A Delsarte–Yudin test of 12 mutually unbiased bases in dimension 11 as a ground state of 1/(r² + 2) on ℂP¹⁰

N = 132 pure states of a system with 11 levels act as classical particles. Unit vectors x and y have the distance r = √(1 − |⟨x,y⟩|²). The energy E sums 1/(r² + 2) over all 8646 pairs, and E₀ is its minimum. The candidate is all 12 mutually unbiased bases that are known to exist here.

Bounds are rounded outwards (lower ones down, upper ones up).

A vector is orthogonal to the 10 others of its basis, and has squared overlap 1/11 with the 121 in other bases.

With t = |⟨x,y⟩|², a pair has f(t) = 1/(3 − t). The zonal polynomials of ℂP¹⁰ are P₁ = (11t − 1)/10, P₂ = (78t² − 24t + 1)/55, P₃ = (455t³ − 273t² + 39t − 1)/220, … Decimals are calculated from unrounded values, and then rounded.
t | partners n | f | P₁ | P₂ | P₃
0 | 10 | 1/3 | −1/10 | 1/55 | −1/220
1/11 | 121 | 11/32 | 0 | −13/1331 | 42/14641
So E/N = ½ Σ n f = 4313/192. The candidate's structure factors S_k = 1 + Σ n P_k are S₁ = 0, S₂ = 0, S₃ = 315/242, so it's a 2-design. Any configuration's S_k are sums of squares, and for h = Σ c_k P_k,
2E/N = 132c₀ − h(1) + Σ n (f − h) + Σ_(k≥1) c_k S_k.
A bound needs h ≤ f and c₁, c₂, … ≥ 0.

Equality needs h to touch f at each of the candidate's values of t, tangentially except at 0. That takes degree 2, which the design's strength covers. The divided differences of f at 0, 1/11, 1/11 are
order 0: 1/3, 11/32, 11/32
order 1: 11/96, 121/1024
order 2: 121/3072
Newton's products expand as
t = 1/11 + (10/11) P₁
t(t − 1/11) = 5/726 + (310/1573) P₁ + (55/78) P₂
So h = 6341/18432 + (745/6656) P₁ + (6655/239616) P₂. The slack f − h = (121/3072)t(t − 1/11)²/(3 − t) is nonnegative on [0, 1).

Hence E₀/N ≥ (132c₀ − h(1))/2 = (132 × 6341/18432 − 743/1536)/2. Both slack sums vanish exactly on the candidate, so it is a ground state, and 22.4635416 ≤ E₀/N ≤ 22.4635417. Newton's products have no negative coefficient on P₁, P₂, …, so the proof works for every f with nonnegative derivatives: the candidate is universally optimal in Cohn and Kumar's sense.

Lower degrees give 22.4620 (degree 1, contacts at 0.084).